Magnetization steps of spins 1/2 on a 14-site fragment of the square lattice

All 14 sites have spin s = 1/2. H = Σ J Sᵢ·Sⱼ over 17 bonds:
J = 1 on the path 5–6–…–10, 1–2, 1–5, 2–6, 3–4, 3–9, 4–10, 5–11, 6–12, 9–13, 10–14, 11–12, 13–14
Bound the lowest energy E(S) of each total spin. With M the total Sᶻ, which M are provably the ground state's in H − hM?

Bounds on E(S) are rounded outwards (lower ones down, upper ones up), and the largest ε is rounded up. Gaps, steps and percentages come from the printed numbers.

The polarized state has E(7) = 17×0.25 = 4.25. A magnon Σ uᵢS⁻ᵢ lowers this by ε if εuᵢ = Σⱼ J sⱼ(uᵢ − uⱼ). Here Σⱼ J sⱼ is 1 on {1,2,3,4,7,8,11,12,13,14}, 1.5 on {5,10} and 2 on {6,9}, which leads to ε(ε − 1/2)²(ε − 1)(ε − 3/2)²(ε⁴ − 6ε³ + (23/2)ε² − (29/4)ε + 5/16)(ε⁴ − 6ε³ + 12ε² − (37/4)ε + 35/16) = 0. The largest ε is the top root of ε⁴ − 6ε³ + (23/2)ε² − (29/4)ε + 5/16, just under 2.8186. Magnons are bosons whose hard cores and SᶻSᶻ repulsion (J > 0) only raise the energy, so E(7 − k) ≥ 4.25 − 2.8186k, and ε is the saturation field.

For S = 5, split H − 2.875M into solvable pieces, whose minima add up to a lower bound. S(A) sums the spins on the sites A, and a ⊗ b → c gives the sizes of two spins and of their sum. M′ is a piece's own M:
  S₁·S₂ − M′ is least at 1/2 ⊗ 1/2 → 0: −0.75 − 1×0 = −0.75; likewise S₃·S₄, S₁₁·S₁₂ and S₁₃·S₁₄
  0.25 S₅·S₆ − 0.25M′ is least at 1/2 ⊗ 1/2 → 0: 0.25×(−0.75) − 0.25×0 = −0.1875; likewise S₉·S₁₀
  S₇·S₈ − M′ is least at 1/2 ⊗ 1/2 → 0: −0.75 − 1×0 = −0.75
  S₅·S(1,11) − 1.5M′ is least at 1/2 ⊗ 1 → 1/2: −1 − 1.5×(1/2) = −1.75; likewise S₁₀·S(4,14)
  0.25 S₆·S(2,5) − 0.375M′ is least at 1/2 ⊗ 1 → 1/2: 0.25×(−1) − 0.375×(1/2) = −0.4375; likewise S₆·S(5,12), S₉·S(3,10) and S₉·S(10,13)
  0.25 S₆·S(5,7) − 0.375M′ is least at 1/2 ⊗ 1 → 1/2: 0.25×(−1) − 0.375×(1/2) = −0.4375; likewise S₉·S(8,10)
  0.75 S₆·S(2,7,12) − 1.5M′ is least at 1/2 ⊗ 3/2 → 1: 0.75×(−1.25) − 1.5×1 = −2.4375; likewise S₉·S(3,8,13)
Bonds in several pieces get their full J: 0.75 + 0.25 = 1 on 2–6, 6–7; 4×0.25 = 1 on 5–6 (and bonds equivalent by symmetry). The pieces' fields total 1.5 + 1 = 2.5 on 1, 4, 11, 14; 1.5 + 1 + 0.375 = 2.875 on 2, 3, 7, 8, 12, 13; 1.5 + 3×0.375 + 0.25 = 2.875 on 5, 6, 9, 10. The field missing on single spins costs at most 4×0.375×(1/2) = 0.75. The sum is −4×0.75 − 2×0.1875 − 0.75 − 2×1.75 − 4×0.4375 − 2×0.4375 − 2×2.4375 − 0.75 = −15.875, so at M = S, E(S) ≥ −15.875 + 2.875S.

A moment bound minimizes ⟨H⟩ requiring only ⟨O†O⟩ ≥ 0 for spin polynomials O of a given degree (at degree 3, scalars and vectors on connected sites), and that S² acts as S(S+1) in the moments used. From degree 2 it also uses two facts about a sector's lowest state: ⟨[H, Sᵢ·Sⱼ×Sₖ]⟩ = 0, and ⟨[O, [H, O]]⟩ ≥ 0 for O = Σ c Sᵢ·Sⱼ. At S = 5 the sizes are 28 (<0.1 s), 618 (0.6 s) and 1123 (1 s) moments. Certified bounds on E(S), with the pieces retuned for each S:
S | multiplets | magnons ≥ | pieces ≥ | degree 1 ≥ | degree 2 ≥ | degree 3 ≥ | trial ≤
6 | 13 | 1.431 | 1.375 | −6.397 | 1.431 | 1.431 | 1.432
5 | 77 | −1.388 | −1.500 | −8.284 | −1.345 | −1.338 | −1.336
4 | 273 | −4.206 | −4.036 | −9.817 | −3.196 | −3.074 | −3.020
3 | 637 | −7.025 | −5.750 | −11.019 | −4.720 | −4.660 | −4.636
2 | 1001 | −9.843 | −7.114 | −11.903 | −5.889 | −5.802 | −5.734
1 | 1001 | −12.662 | −7.750 | −12.477 | −6.740 | −6.660 | −6.621
0 | 429 | −15.481 | −7.750 | −12.751 | −7.202 | −7.200 | −7.199

Relative to the spectrum's width, about 4.25 + 7.199 = 11.449, the worst gaps to the trial energies are 72% for magnons (at S = 0), 12% for pieces (at S = 2), 68% for degree 1 (at S = 6), 1.5% for degree 2 (at S = 4) and 0.59% for degree 3 (at S = 2).

M = S is lowest wherever its trial energy − hS is below the lower bound − hS′ of every other spin S′. That proves these steps below saturation:
  M = 0 between h = 0 and −6.66 + 7.199 = 0.539
  M = 1 between h = −6.621 + 7.2 = 0.579 and −5.802 + 6.621 = 0.819
  M = 2 between h = −5.734 + 6.66 = 0.926 and −4.66 + 5.734 = 1.074
  M = 3 between h = −4.636 + 5.802 = 1.166 and −3.074 + 4.636 = 1.562
  M = 4 between h = −3.02 + 4.66 = 1.64 and −1.338 + 3.02 = 1.682
  M = 5 between h = −1.336 + 3.074 = 1.738 and 1.431 + 1.336 = 2.767
  M = 6 between h = 1.432 + 1.338 = 2.77 and 4.25 − 1.432 = 2.818
The widest of these, at 5/7 of the full M, spans 37% of the saturation field. The graph is bipartite, so Lieb–Mattis gives S = 0 at h = 0 without any numerics.